A particle in a polyomino of 18 squares

· · · A B · ·
· C · D E · ·
· F G H I J K
L M N O P Q ·
· · R · · · ·

A to R are unit squares. Bound the lowest eigenvalue λ of the continuum −∇² in the lettered region, with ψ = 0 on its walls. Which shared edges matter most to the lower bound?

Bounds are rounded outwards (lower ones down, upper ones up). Gaps and losses come from the printed bounds.

Enlarging the region lowers λ, so the enclosing 7×5 box gives λ ≥ π²(1/49 + 1/25) ≥ 0.5962. Rounding it into a disc of the same area 18 also lowers it (Faber–Krahn), so λ ≥ 2.4048²π/18 ≥ 1.009. Along a wall-to-wall chord of length ℓ, the kinetic energy is at least π²/ℓ² per unit probability. Summed over the axis-parallel chords through a point, 1/ℓ² is 1/36 + 1/16 = 13/144 in H, I, O and P; 1/36 + 1/9 = 5/36 in F, G, M and N; 1/36 + 1/4 = 5/18 in J and Q; 1/16 + 1/4 = 5/16 in A, B, D and E; 1/36 + 1 = 37/36 in K and L; 1/9 + 1 = 10/9 in C and R. So λ ≥ 13π²/144 ≥ 0.8910.

The inscribed 5×2 rectangle FGHIJMNOPQ gives λ ≤ 29π²/100 ≤ 2.863. A better trial state mixes the normalized ground states of two rectangles, each extended by zero: u₁ on FGHIJMNOPQ (5×2, level 2.863) and u₂ on ABDEHIOP (2×4, level 3.085). Where they overlap, (∫uᵢuⱼ, ∫∇uᵢ·∇uⱼ) is (0.442, 0.448) for u₁u₂. These are rounded to the safe side, and ψ = 5u₁ + 4u₂ has ∫ψ² ≥ 58.68 and ∫|∇ψ|² ≤ 138.855, so λ ≤ 2.367.

Hersch's method gives each shared edge its own number p, and adds p∫ψ² over that edge to the energy on one side and −p∫ψ² on the other, which changes nothing in total. Each square then separates into intervals with these Robin coefficients at their ends (∞ at walls), and λ is at least the lowest square's level. The table gives each interval's two coefficients and its ground state, with rounded constants and coordinates measured within the square, and adds up the exact levels, each rounded down.

square | x ends: ground state | y ends: ground state | level ≥
A | (∞, 0): sin(πx/2) | (−1.2, ∞): sinh(0.790(1−y)) | 2.467 − 0.625 = 1.842
B | (0, ∞): cos(πx/2) | (−1.2, ∞): sinh(0.790(1−y)) | 2.467 − 0.625 = 1.842
C | (∞, ∞): sin(πx) | (−2.8, ∞): sinh(2.78(1−y)) | 9.869 − 7.720 = 2.149
D | (∞, 0.1): sin(1.63x) | (−0.9, 1.2): sinh(0.844(1−y) + 0.87) | 2.663 − 0.712 = 1.951
E | (−0.1, ∞): sin(1.50(1−x)) | (−0.7, 1.2): sinh(0.541(1−y) + 0.49) | 2.263 − 0.293 = 1.970
F | (∞, −0.6): sin(1.05x) | (−0.3, 2.8): sin(0.938(1−y) + 0.32) | 1.108 + 0.879 = 1.987
G | (0.6, −0.9): cosh(0.963x + 0.73) | (0.2, ∞): sin(1.69(1−y)) | −0.928 + 2.851 = 1.923
H | (0.9, 0.1): cos(0.898x − 0.79) | (0.3, 0.9): cos(1.01y − 0.29) | 0.805 + 1.027 = 1.832
I | (−0.1, 1.3): cos(0.868x + 0.11) | (0.5, 0.7): cos(1.04y − 0.45) | 0.752 + 1.082 = 1.834
J | (−1.3, 2.8): sinh(1.21(1−x) + 0.46) | (0.5, ∞): sin(1.84(1−y)) | −1.469 + 3.373 = 1.904
K | (−2.8, ∞): sinh(2.78(1−x)) | (∞, ∞): sin(πy) | −7.720 + 9.869 = 2.149
L | (∞, −2.8): sinh(2.78x) | (∞, ∞): sin(πy) | −7.720 + 9.869 = 2.149
M | (2.8, −1.2): sinh(1.08x + 0.41) | (∞, 0.3): sin(1.74y) | −1.177 + 3.032 = 1.855
N | (1.2, 0): cos(0.918(1−x)) | (2.8, −0.2): sin(1.03y + 0.35) | 0.842 + 1.054 = 1.896
O | (0, 0.1): cos(0.311x) | (∞, −0.3): sin(1.35y) | 0.096 + 1.829 = 1.925
P | (−0.1, 0.8): cos(0.707x + 0.14) | (∞, −0.5): sin(1.17y) | 0.499 + 1.358 = 1.857
Q | (−0.8, ∞): sin(0.759(1−x)) | (∞, −0.5): sin(1.17y) | 0.576 + 1.358 = 1.934
R | (∞, ∞): sin(πx) | (∞, −2.8): sinh(2.78y) | 9.869 − 7.720 = 2.149

Hence λ ≥ 1.832, set by H. Subdividing tightens this. Each row below uses the optimal p on its grid for the lower bound, and Rayleigh–Ritz with piecewise biquadratic functions for the upper one. Graded parts grow as 1:3:5:… from both ends.

parts per side | numbers p | functions | lower | upper | gap/upper | time
1 | 23 | 47 | 1.883 | 2.080 | 9.5% | 6 ms
2 equal | 118 | 237 | 1.953 | 2.058 | 5.1% | 20 ms
4 equal | 524 | 1049 | 2.000 | 2.049 | 2.4% | 40 ms
8 equal | 2200 | 4401 | 2.024 | 2.046 | 1.1% | 0.2 s
8 graded | 2200 | 4401 | 2.032 | 2.044 | 0.59% | 0.3 s
16 graded | 9008 | 18017 | 2.0401 | 2.0434 | 0.16% | 0.9 s

The certificate's 1.832 closes 80% of the gap between Faber–Krahn's 1.009 and the upper bound 2.0434.

The undivided squares give 1.883 with optimal p. Here one edge at a time is held at p = 0, a plain Neumann cut, and the others are re-optimized.

edge | size of its best p | λ ≥ | loss
I–J | 1.36 | 1.692 | 0.191
N–R | 2.85 | 1.712 | 0.171
D–H | 0.89 | 1.716 | 0.167
G–H | 0.89 | 1.722 | 0.161
E–I | 0.79 | 1.759 | 0.124
M–N | 1.22 | 1.812 | 0.071
I–P | 0.46 | 1.826 | 0.057
H–O | 0.35 | 1.836 | 0.047
B–E | 1.19 | 1.849 | 0.034
A–D | 1.18 | 1.850 | 0.033
P–Q | 0.73 | 1.855 | 0.028
J–K | 2.85 | 1.862 | 0.021
C–F | 2.85 | 1.864 | 0.019
J–Q | 0.59 | 1.865 | 0.018

No other edge costs more than the last row. The largest p, 2.85 at C–F (tied with three others), isn't the most needed: its two squares hold 1.0% of the best trial state, and those of I–J hold 23%.